Mean-field theory and entanglement in the transverse-field Ising model on a graph of five sites and six bonds

Each site has a spin ½ with Pauli matrices X, Y, Z, and a string is a product of these. Is the lowest energy of a product of single-site states also a lower bound on the lowest eigenvalue E₀?
  (a) H = Z₁Z₂ + Z₁Z₃ + 3Z₂Z₃ + Z₂Z₄ + Z₃Z₄ + Z₃Z₅ − 4X₁ − 4X₂ − X₃ − 4X₄ − X₅
  (b) H = Z₁Z₂ + Z₁Z₃ + 2Z₂Z₃ + Z₂Z₄ + Z₃Z₄ + Z₃Z₅ − X₁ − 2X₂ − 2X₃ − X₄ − 3X₅

Bounds are rounded outwards (lower ones down, upper ones up). Percentages come from the rounded numbers as printed.

(a) Such a product, with Bloch vectors (xᵢ, yᵢ, zᵢ), has the energy E = z₁z₂ + z₁z₃ + 3z₂z₃ + z₂z₄ + z₃z₄ + z₃z₅ − 4x₁ − 4x₂ − x₃ − 4x₄ − x₅. Each vector has length at most 1, so with one Lagrange multiplier for each site,
  L = (9/2)(x₁² + z₁²) + 5(x₂² + z₂²) + 3(x₃² + z₃²) + (9/2)(x₄² + z₄²) + (3/2)(x₅² + z₅²) ≤ 37/2,
and completing the squares gives
  2E + L + 509/45 = (1/3)(3x₃ − 1)² + (1/6)(3x₅ − 2)² + (1/6)(2z₃ + 3z₅)² + (1/5)(5x₂ − 4)² + (1/18)(9x₁ − 8)² + (1/18)(9x₄ − 8)² + (1/18)(9z₁ + 2z₂ + 2z₃)² + (1/18)(2z₂ + 2z₃ + 9z₄)² + (1/153)(23z₂ + 17z₃)² + (56/51)z₂².
So every product of single-site states, and every mixture of them, has E ≥ −(37/2 + 509/45)/2 = −2683/180 ≥ −14.9056.

Now allow entanglement, and take these blocks side by side (unnormalized, with Z = 1 on ↑):
  |↑⟩ + |↓⟩ on site 1, with ⟨X₁⟩ = 1, ⟨Z₁⟩ = 0
  2|↑↑↑⟩ + 3|↑↑↓⟩ + 5|↑↓↑⟩ + 3|↑↓↓⟩ + 3|↓↑↑⟩ + 5|↓↑↓⟩ + 3|↓↓↑⟩ + 2|↓↓↓⟩ on sites 2, 3 and 5, with ⟨X₂⟩ = ⟨X₅⟩ = 42/47, ⟨Z₂⟩ = ⟨Z₃⟩ = 0, ⟨X₃⟩ = 38/47, ⟨Z₂Z₃⟩ = ⟨Z₃Z₅⟩ = −21/47
  |↑⟩ + |↓⟩ on site 4, with ⟨X₄⟩ = 1, ⟨Z₄⟩ = 0
A term's mean is the product of its parts' means in the blocks. This gives ⟨H⟩ = 3·(−21/47) − 21/47 − 4 − 4·(42/47) − 38/47 − 4 − 42/47 = −708/47 ≤ −15.0638. That is 1.1% deeper than the bound on products. So mean-field theory gives no lower bound, and every ground state is entangled.

On any set of mutually anticommuting strings P, Σ⟨P⟩² ≤ 1, because the operator Σ⟨P⟩P has the mean Σ⟨P⟩² and squares to that same number. These inequalities can be added with weights. The weighted sets
  4 × {Z₁Z₂, X₁}
  4 × {Z₁Z₃, X₁}
  8 × {Z₂Z₃, X₂}
  1 × {Z₂Z₃, X₃}
  4 × {Z₂Z₄, X₄}
  4 × {Z₃Z₄, X₄}
  1 × {Z₃Z₅, X₃}
  2 × {Z₃Z₅, X₅}
add up to 4⟨Z₁Z₂⟩² + 4⟨Z₁Z₃⟩² + 9⟨Z₂Z₃⟩² + 4⟨Z₂Z₄⟩² + 4⟨Z₃Z₄⟩² + 3⟨Z₃Z₅⟩² + 8⟨X₁⟩² + 8⟨X₂⟩² + 2⟨X₃⟩² + 8⟨X₄⟩² + 2⟨X₅⟩² ≤ 28. By Cauchy–Schwarz, with each squared coupling divided by its coefficient in that sum,
  ⟨H⟩² ≤ 28·(1/4 + 1/4 + 9/9 + 1/4 + 1/4 + 1/3 + 16/8 + 16/8 + 1/2 + 16/8 + 1/2) = 784/3,
so all states have ⟨H⟩ ≥ −28√3/3 ≥ −16.1659.

Hence −16.1659 ≤ E₀ ≤ −15.0638, a gap of 7.3% of the trial energy's depth below the spectrum's mean (at 0). Numerically (uncertified) E₀ ≈ −15.2141, so the lower bound has 86% of the slack.

(b) Here E = z₁z₂ + z₁z₃ + 2z₂z₃ + z₂z₄ + z₃z₄ + z₃z₅ − x₁ − 2x₂ − 2x₃ − x₄ − 3x₅. With
  L = (3/2)(x₁² + z₁²) + (5/2)(x₂² + z₂²) + (5/2)(x₃² + z₃²) + (3/2)(x₄² + z₄²) + (7/2)(x₅² + z₅²) ≤ 23/2,
we have
  2E + L + 746/105 = (1/6)(3x₁ − 2)² + (1/6)(3x₄ − 2)² + (1/10)(5x₂ − 4)² + (1/10)(5x₃ − 4)² + (1/14)(7x₅ − 6)² + (1/14)(2z₃ + 7z₅)² + (1/6)(3z₁ + 2z₂ + 2z₃)² + (1/6)(2z₂ + 2z₃ + 3z₄)² + (1/42)(7z₂ + 4z₃)² + (1/2)z₃².
So every product of single-site states has E ≥ −(23/2 + 746/105)/2 = −3907/420 ≥ −9.3024.

Now allow entanglement, and start from the state with X₁ = X₂ = X₃ = X₄ = X₅ = 1. With c = cos θ and s = sin θ, U = exp(iθG/2) has U†PU = cP + i·sPG if P anticommutes with G. Apply U in turn for
  G = Z₂Y₃, c₁ = 15/17, s₁ = −8/17
  G = Y₃Z₄, c₂ = 24/25, s₂ = −7/25
  G = Z₁Y₂, c₃ = 24/25, s₃ = −7/25
  G = Z₃Y₅, c₄ = 40/41, s₄ = −9/41
Only products of the fixed strings have nonzero means in the starting state, so ⟨Z₁Z₂⟩ = c₁s₃ = −21/85, ⟨Z₁Z₃⟩ = ⟨Z₂Z₄⟩ = 0, ⟨Z₂Z₃⟩ = s₁c₂c₃ = −4608/10625, ⟨Z₃Z₄⟩ = c₁s₂ = −21/85, ⟨Z₃Z₅⟩ = s₄ = −9/41, ⟨X₁⟩ = c₃ = 24/25, ⟨X₂⟩ = c₁c₃ = 72/85, ⟨X₃⟩ = c₁c₂c₄ = 576/697, ⟨X₄⟩ = c₂ = 24/25, ⟨X₅⟩ = c₄ = 40/41. This gives ⟨H⟩ = −21/85 + 2·(−4608/10625) − 21/85 − 9/41 − 24/25 − 2·(72/85) − 2·(576/697) − 24/25 − 3·(40/41) ≤ −9.7747. That is 5.1% deeper than the bound on products, so the ground state is entangled.

The weighted sets
  1 × {Z₁Z₂, X₁}
  1 × {Z₁Z₃, X₃}
  2 × {Z₂Z₃, X₂}
  1 × {Z₂Z₄, X₄}
  1 × {Z₃Z₄, X₃}
  2 × {Z₃Z₅, X₅}
add up to ⟨Z₁Z₂⟩² + ⟨Z₁Z₃⟩² + 2⟨Z₂Z₃⟩² + ⟨Z₂Z₄⟩² + ⟨Z₃Z₄⟩² + 2⟨Z₃Z₅⟩² + ⟨X₁⟩² + 2⟨X₂⟩² + 2⟨X₃⟩² + ⟨X₄⟩² + 2⟨X₅⟩² ≤ 8. By Cauchy–Schwarz,
  ⟨H⟩² ≤ 8·(1 + 1 + 4/2 + 1 + 1 + 1/2 + 1 + 4/2 + 4/2 + 1 + 9/2) = 136,
so all states have ⟨H⟩ ≥ −2√34 ≥ −11.6620.

Hence −11.6620 ≤ E₀ ≤ −9.7747, a gap of 19% of the trial energy's depth below the spectrum's mean (at 0). Numerically E₀ ≈ −9.8851, so the lower bound has 94% of the slack.